Sobolev-type inequalities for a quadratic-plus-sextic potential in three dimensions

(a) A particle in three dimensions has H = −∇² + V with V = 2r⁶ + r²/2 (ħ²/2m = 1). E₀ is its lowest energy. Bound E₀ from below by integrals over the classically allowed region.
(b) E₀ is its lowest energy with angular momentum ℓ = 1. The rest is as in (a).

Bounds are rounded outwards (lower ones down, upper ones up), and integrals are rounded up. Gaps and percentages come from the rounded numbers as printed.

(a) The ground state has no node, so work among radial states. Here ∇²ψ = ψ″ + 2ψ′/r, with weight r².

On the line, a well −v binds with energy at most κ², where κ^(2p − 1) = Cₚ∫vᵖ, C₁ = 1/2, C₂ = 3/16 and C₃ = 5/36 (Keller's sharp form of Sobolev's inequality). In the variable ln r, H ≥ μ says that the well r²(μ − V) binds with κ ≤ 1/2. V increases, so for μ = V(R) it is enough that Cₚ∫r^(2p − 1)(μ − V)ᵖ dr over (0, R) is at most (1/2)^(2p − 1).

With r = Rs, μ − V = a(1 − s⁶) + b(1 − s²), where a = 2R⁶ and b = R²/2. Let Iₚ = ∫r^(2p − 1)(μ − V)ᵖ over (0, R).

I₁ = R²(3a/8 + b/4) = 3R⁸/4 + R⁴/8. At R = 1, with each term rounded up, that is at most 0.75 + 0.125 = 0.875, within the allowed 1, so E₀ ≥ 2 + 1/2 = 5/2 = 2.5.

I₂ = R⁴(9a²/80 + 2ab/15 + b²/24) = 9R¹⁶/20 + 2R¹²/15 + R⁸/96. At R = 1, with each term rounded up, that is at most 0.45 + 0.1334 + 0.0105 = 0.5939, within the allowed 2/3, so E₀ ≥ 2 + 1/2 = 5/2 = 2.5.

I₃ = R⁶(a³/24 + 59a²b/840 + 23ab²/560 + b³/120) = R²⁴/3 + 59R²⁰/420 + 23R¹⁶/1120 + R¹²/960. At R = 0.95, with each term rounded up, that is at most 0.0974 + 0.0504 + 0.0091 + 0.0006 = 0.1575, within the allowed 9/40, so E₀ ≥ 2·0.95⁶ + (1/2)·0.95² > 1.92.

Upper bound. The mean energy of any trial state is at least E₀. The state ψ = e^(−ar²/2) has ⟨rⁿ⁺²⟩/⟨rⁿ⟩ = (n + 3)/(2a), and kinetic energy 3a/2. So ⟨H⟩ = 3a/2 + 105/(4a³) + 3/(4a), which has a minimum near a = 2.74, and a = 3 gives E₀ ≤ 9/2 + 35/36 + 1/4 = 103/18 < 5.73.

A more flexible state does better. Take ψ = (1 + 5r²/4)φ with φ = e^(−15r²/8), so that ψ′/φ = −75r³/16 − 5r/4. Averaging over the normalized φ², ⟨rⁿ⁺²⟩/⟨rⁿ⟩ = 2(n + 3)/15, so ⟨r²⟩ = 2/5, ⟨r⁴⟩ = 4/15, ⟨r⁶⟩ = 56/225, ⟨r⁸⟩ = 112/375 and ⟨r¹⁰⟩ = 2464/5625. Then
  norm = ⟨25r⁴/16 + 5r²/2 + 1⟩ = 5/12 + 1 + 1 = 29/12
  kinetic = ⟨5625r⁶/256 + 375r⁴/32 + 25r²/16⟩ = 175/32 + 25/8 + 5/8 = 295/32
  potential = ⟨25r¹⁰/8 + 5r⁸ + 89r⁶/32 + 5r⁴/4 + r²/2⟩ = 308/225 + 112/75 + 623/900 + 1/3 + 1/5 = 3679/900
and E₀ ≤ (295/32 + 3679/900)/(29/12) = 95807/17400 < 5.51.

So 2.50 ≤ E₀ ≤ 5.51, a gap of 55% of the zero-point energy. Numerically (uncertified) E₀ ≈ 5.458. On the same scale the lower bounds 2.50, 2.50 and 1.92 miss it by 54%, 54% and 65%, and the upper bounds 5.73 and 5.51 by 5.0% and 0.95%.

(b) Writing ψ = rYf(r), with Y a spherical harmonic, makes f a radial function in 5 dimensions, with ∇²f = f″ + 4f′/r and weight r⁴.

In the variable ln r, H ≥ μ says that the well r²(μ − V) binds with κ ≤ 3/2. V increases, so for μ = V(R) it is enough that Cₚ∫r^(2p − 1)(μ − V)ᵖ dr over (0, R) is at most (3/2)^(2p − 1).

With r = Rs, μ − V = a(1 − s⁶) + b(1 − s²), where a = 2R⁶ and b = R²/2.

I₁ = R²(3a/8 + b/4) = 3R⁸/4 + R⁴/8. At R = 1.17, with each term rounded up, that is at most 2.634 + 0.235 = 2.869, within the allowed 3, so E₀ ≥ 2·1.17⁶ + (1/2)·1.17² > 5.81.

I₂ = R⁴(9a²/80 + 2ab/15 + b²/24) = 9R¹⁶/20 + 2R¹²/15 + R⁸/96. At R = 1.245, with each term rounded up, that is at most 15 + 1.85 + 0.07 = 16.92, within the allowed 18, so E₀ ≥ 2·1.245⁶ + (1/2)·1.245² > 8.22.

I₃ = R⁶(a³/24 + 59a²b/840 + 23ab²/560 + b³/120) = R²⁴/3 + 59R²⁰/420 + 23R¹⁶/1120 + R¹²/960. At R = 1.22, with each term rounded up, that is at most 39.41 + 7.5 + 0.5 + 0.02 = 47.43, within the allowed 2187/40, so E₀ ≥ 2·1.22⁶ + (1/2)·1.22² > 7.33.

Upper bound. The state f = e^(−ar²/2) has ⟨rⁿ⁺²⟩/⟨rⁿ⟩ = (n + 5)/(2a), and kinetic energy 5a/2. So ⟨H⟩ = 5a/2 + 315/(4a³) + 5/(4a), which has a minimum near a = 3.16, and a = 3 gives E₀ ≤ 15/2 + 35/12 + 5/12 = 65/6 < 10.84.

A more flexible state does better. Take f = (1 + 9r²/4)φ with φ = e^(−9r²/4), so that f′/φ = −81r³/8. Averaging over the normalized φ², ⟨rⁿ⁺²⟩/⟨rⁿ⟩ = (n + 5)/9, so ⟨r²⟩ = 5/9, ⟨r⁴⟩ = 35/81, ⟨r⁶⟩ = 35/81, ⟨r⁸⟩ = 385/729 and ⟨r¹⁰⟩ = 5005/6561. Then
  norm = ⟨81r⁴/16 + 9r²/2 + 1⟩ = 35/16 + 5/2 + 1 = 91/16
  kinetic = ⟨6561r⁶/64⟩ = 2835/64
  potential = ⟨81r¹⁰/8 + 9r⁸ + 145r⁶/32 + 9r⁴/4 + r²/2⟩ = 5005/648 + 385/81 + 5075/2592 + 35/36 + 5/18 = 40655/2592
and E₀ ≤ (2835/64 + 40655/2592)/(91/16) < 10.55.

So 8.22 ≤ E₀ ≤ 10.55, a gap of 22% of the height above the bottom of the well. Numerically (uncertified) E₀ ≈ 10.490. On the same scale the lower bounds 5.81, 8.22 and 7.33 miss it by 45%, 22% and 30%, and the upper bounds 10.84 and 10.55 by 3.3% and 0.57%.